Ranking 4 shapes of H₇⁶⁺

Shape I: Sites 1–7 are fixed in the xy plane at (0,1), (1,0), (1,2), (3,0), (3,2), (5,0) and (5,2), with x in units of 0.8 and y in units of 0.8√3.
Shape II: Sites 1–7 are fixed in the xy plane at (0,1), (2,1), (3,0), (3,2), (4,1), (4,3) and (5,2), with x in units of 0.8 and y in units of 0.8√3.
Shape III: Sites 1–7 are fixed in the xy plane at (0,2), (1,1), (1,3), (2,0), (2,2), (2,4) and (4,2), with x in units of 0.8 and y in units of 0.8√3.
Shape IV: Sites 1–7 are fixed in the xy plane at (0,1), (1,0), (1,2), (2,3), (3,0), (3,2) and (4,1), with x in units of 0.8 and y in units of 0.8√3.
Each site holds a proton. An electron in ℝ³ has H = −½Δ − Σ Zᵢ/rᵢ in atomic units, Zᵢ being the 7 charges and rᵢ its distances to them. How do I, II, III and IV rank by the ground energy E, and by E + U with the nuclear repulsion U?

Bounds are rounded outwards (lower ones down, upper ones up). Differences and the percentage come from the printed bounds.

First, each one's point group, its repulsion, and the upper bound from an atomic orbital exp(−Zᵢrᵢ) on the best site:
I (C₂v): U = 6/1.6 + 5/√7.68 + 6/3.2 + 4/√17.92 is in [8.3741, 8.3742]. Site 4 feels the potential 2/1.6 + 2/2.77 + 2/3.2 ≈ 2.60, and gives E ≤ −2.94.
II (Cs): U = 10/1.6 + 5/√7.68 + 3/3.2 + 3/√17.92 is in [9.7004, 9.7005]. Site 4 feels the potential 4/1.6 + 2/2.77 ≈ 3.22, and gives E ≤ −3.44.
III (C₂v): U = 8/1.6 + 5/√7.68 + 5/3.2 + 2/√17.92 + 1/√30.72 is in [9.0195, 9.0196]. Site 5 feels the potential 4/1.6 + 2/2.77 ≈ 3.22, and gives E ≤ −3.44.
IV (C₂v): U = 8/1.6 + 6/√7.68 + 5/3.2 + 2/√17.92 is in [9.2000, 9.2001]. Site 3 feels the potential 3/1.6 + 2/2.77 + 1/3.2 ≈ 2.91, and gives E ≤ −3.19.

By Lieb's monotonicity theorem, E can't fall if none of the 21 distances shrinks.
E(IV) ≤ E(I): sending IV's sites 1–7 to I's 2, 1, 4, 6, 3, 7, 5 stretches R₁₆ from 2.77 to 4.23, R₂₆ from 3.2 to 4.23, R₃₆ from 1.6 to 3.2, R₄₆ from 1.6 to 2.77 and R₅₆ from 2.77 to 3.2.

Write E = −k²/2. Relative to −½Δ + k²/2, each k/rᵢ has the eigenvalue 1/n on the nth shell of Sturmians (hydrogen orbitals with exponent k) about its site. Raising these to 1/(N+1) past shell N can only strengthen the attraction, and dropping them only weaken it, so finite matrices enclose E (Birman–Schwinger). The table has these enclosures, and how many of the 6 pairs they order.
N | I | II | III | IV | by E | by E+U | time
2 | [−4.73, −1.95] | [−4.93, −2.44] | [−4.87, −2.27] | [−4.81, −2.18] | 0 | 0 | 80 ms
4 | [−3.47, −2.96] | [−4.02, −3.56] | [−3.86, −3.33] | [−3.72, −3.28] | 1 | 2 | 70 ms
6 | [−3.356, −3.267] | [−3.943, −3.873] | [−3.772, −3.685] | [−3.634, −3.568] | 6 | 6 | 0.2 s
9 | [−3.339, −3.320] | [−3.931, −3.916] | [−3.757, −3.740] | [−3.621, −3.605] | 6 | 6 | 1.1 s

With the best bounds above, the differences in E are III − II in [0.159, 0.191], IV − III in [0.119, 0.152] and I − IV in [0.266, 0.301]. So II < III < IV < I. The widest enclosure is 3.3% of the least difference between II and I, 0.577. Despite a smaller U, III binds the electron better than IV. The differences in E + U are III − I in [0.208, 0.245], IV − III in [0.299, 0.333] and II − IV in [0.174, 0.206]. So I < III < IV < II.